Finite-size gap criteria for a qutrit chain with a matrix-product ground state

On an infinite chain with the states |0⟩, |1⟩, |2⟩, Ω has amplitudes ⋯A(s₁)A(s₂)⋯, where
A(0) = [[2,3], [1,1]]
A(1) = [[1,1], [−1,0]]
A(2) = [[1,−2], [0,−1]]
In H = Σhᵢ, each h projects 2 adjacent sites on the kernel of their density matrix in Ω. Bound the bulk gap Δ.

All bounds are rounded outwards (lower ones down, upper ones up). The percentage width comes from the printed bounds, as does the percentage after “at least”, which is rounded down.

The entries of A(s₁)A(s₂) give the 2-site states that occur in Ω:
(1,1): 7|00⟩ − |01⟩ + 2|02⟩ + 3|10⟩ + |12⟩ + 3|21⟩ + |22⟩
(1,2): 9|00⟩ + 2|01⟩ − 7|02⟩ + 4|10⟩ + |11⟩ − 3|12⟩ + |20⟩ + |21⟩
(2,1): 3|00⟩ + |02⟩ − 2|10⟩ − |11⟩ − |12⟩ − |20⟩ + |21⟩
(2,2): 4|00⟩ + |01⟩ − 3|02⟩ − 3|10⟩ − |11⟩ + 2|12⟩ − |20⟩ + |22⟩
They span 4 of 9 dimensions. Products of length 2 span all 2×2 matrices and 3 sites have exactly 4 zero-energy states. So on any longer stretch those differ only by their end indices, and Ω is the infinite chain's only one. The range of h is the orthogonal complement, spanned by these vectors:
|11⟩ − |20⟩
|10⟩ − 2|11⟩ − |20⟩ − |21⟩
|00⟩ + |02⟩ + |20⟩ − 3|21⟩
3|01⟩ + |02⟩ + |11⟩ + |22⟩
|01⟩ + |12⟩ + |21⟩ − 3|22⟩

H² is H plus anticommutators, and only those of overlapping terms can be negative. Projectors obey {h₁,h₂} ≥ −c(h₁ + h₂), where c² is the largest eigenvalue x < 1 of h₁h₂. Its distinct blocks with such an x above 0:
On the 27 states connected to |000⟩ h₁ and h₂ have ranks 15 and 15; x = 0.0996
So c ≤ 0.316: H² ≥ (1 − 2c)H gives Δ ≥ 0.368.

Finite-size criteria. Let εₘ be the least nonzero level of m consecutive terms. Here ε₅ ≥ 0.6389, so for weights wⱼ the translates of (Σwⱼhⱼ)² sum to at least ε₅(Σwⱼ)²H/5, by Cauchy–Schwarz. That sum counts the products of terms n apart with weight qₙ = Σwⱼwⱼ₊ₙ. Compared with q₁H², it lacks only products of commuting terms, which are ≥ 0, and h² = h bounds its excess.
Knabe's flat weights: w = (1, 1, 1, 1, 1), q = (5, 4, 3, 2, 1), so 4H² + H ≥ (5²/5)·0.6389H, and Δ ≥ 0.548.
Gosset and Mozgunov's j(m + 1 − j): w = (5, 8, 9, 8, 5), q = (259, 224, 154, 80, 25), so 224H² + 35H ≥ (35²/5)·0.6389H, and Δ ≥ 0.542.

The transfer map E(X) = ΣA(s)XA(s)ᵀ is [[6,5,5,14], [1,1,2,5], [1,2,1,5], [2,1,1,2]] on X₁₁,X₁₂,X₂₁,X₂₂. From (x + 1)²x(x − 12) = 0 its top eigenvalue is λ = 12, with left eigenvector L = [[5,4], [4,11]] and right R = [[4,1], [1,1]]. The next in modulus is −1, so the correlation length is 0.402.

One site has density matrix [[130,3,−11], [3,13,0], [−11,0,13]]/156. A single mode Σₓe^(ikx)(Oₓ − ⟨O⟩)Ω is orthogonal to Ω, so Δ is at most its energy f/S, where f and S are the Fourier sums over all x of ⟨O₀†HOₓ⟩ and of the connected Cₓ = ⟨O₀†Oₓ⟩. Cₓ and S come from unrounded values:
O | ⟨O⟩ | C₀, C₁, C₂ | f | k | S | Δ ≤
|0⟩⟨0| | 5/6 | 5/36, 1/16, 0 | 0.146 + 0.125 cos k | 0 | 19/72 | 1.03
|0⟩⟨1| | 1/52 | 673/8112, −19/3042, −1/2704 | 0.08800 + 0.0006811 cos k | π | 0.09465 | 0.923
|0⟩⟨2| | −11/156 | 0.0784, −49/8112, 11/12168 | 401/4785 − 0.00203 cos k | π | 173/1872 | 0.929
|1⟩⟨0| | 1/52 | 0.833, −19/3042, −1/2704 | 0.8753 + 0.1046 cos k | π | 0.8446 | 0.913
|1⟩⟨1| | 1/12 | 11/144, 1/208, 0 | 403/4785 + 0.00850 cos k | 0 | 161/1872 | 1.08
|1⟩⟨2| | 0 | 1/12, −11/1872, 0 | 0.1444 − 0.01061 cos k | π | 89/936 | 1.64
|2⟩⟨0| | −11/156 | 0.828, −49/8112, 11/12168 | 0.885 + 0.103 cos k | π | 0.842 | 0.929
|2⟩⟨1| | 0 | 1/12, −11/1872, 0 | 0.146 − 0.0106 cos k | π | 89/936 | 1.65
|2⟩⟨2| | 1/12 | 11/144, 0, 0 | 0.0881 + 0.0105 cos k | π | 11/144 | 1.02
Optimizing a plane wave of one tensor B that replaces the A's on 1, 2, 3, 4, 5 sites (8, 24, 72, 216, 648 parameters, 2 s) gives Δ ≤ 0.62496, 0.624465, 0.624464, 0.624464, 0.624464 at k = π.

The lower bounds from each length follow. A semidefinite program also finds a γ for which H² − γH splits into positive m-term pieces and positive distant products, so Δ ≥ γ.
m | largest matrix | εₘ ≥ | Knabe | Gosset–Mozgunov | unknowns in the program | γ | seconds
2 | 27 | 0.6843 | 0.3686 | 0.3686 | 15 | 0.612 | 0.01
3 | 81 | 0.6581 | 0.487 | 0.497 | 276 | 0.624394 | 0.1
4 | 243 | 0.6456 | 0.527 | 0.530 | 3003 | 0.624462 | 9
5 | 729 | 0.6389 | 0.548 | 0.542 | – | not run | 0.4

So 0.624462 ≤ Δ ≤ 0.624464, a width of under 0.001% of the upper bound. The level ε₅ exceeds Δ by at least 2.3%.

Multiplying A(1) by t and rebuilding h gives these brackets, from γ on 3 terms and B on 4 sites:
t | correlation length | Δ
1/3 | 0.563 | 0.295 to 0.296
1/2 | 0.536 | 0.463 to 0.464
1 | 0.402 | 0.624 to 0.625
2 | 0.815 | 0.307 to 0.316
3 | 1.41 | 0.0887 to 0.125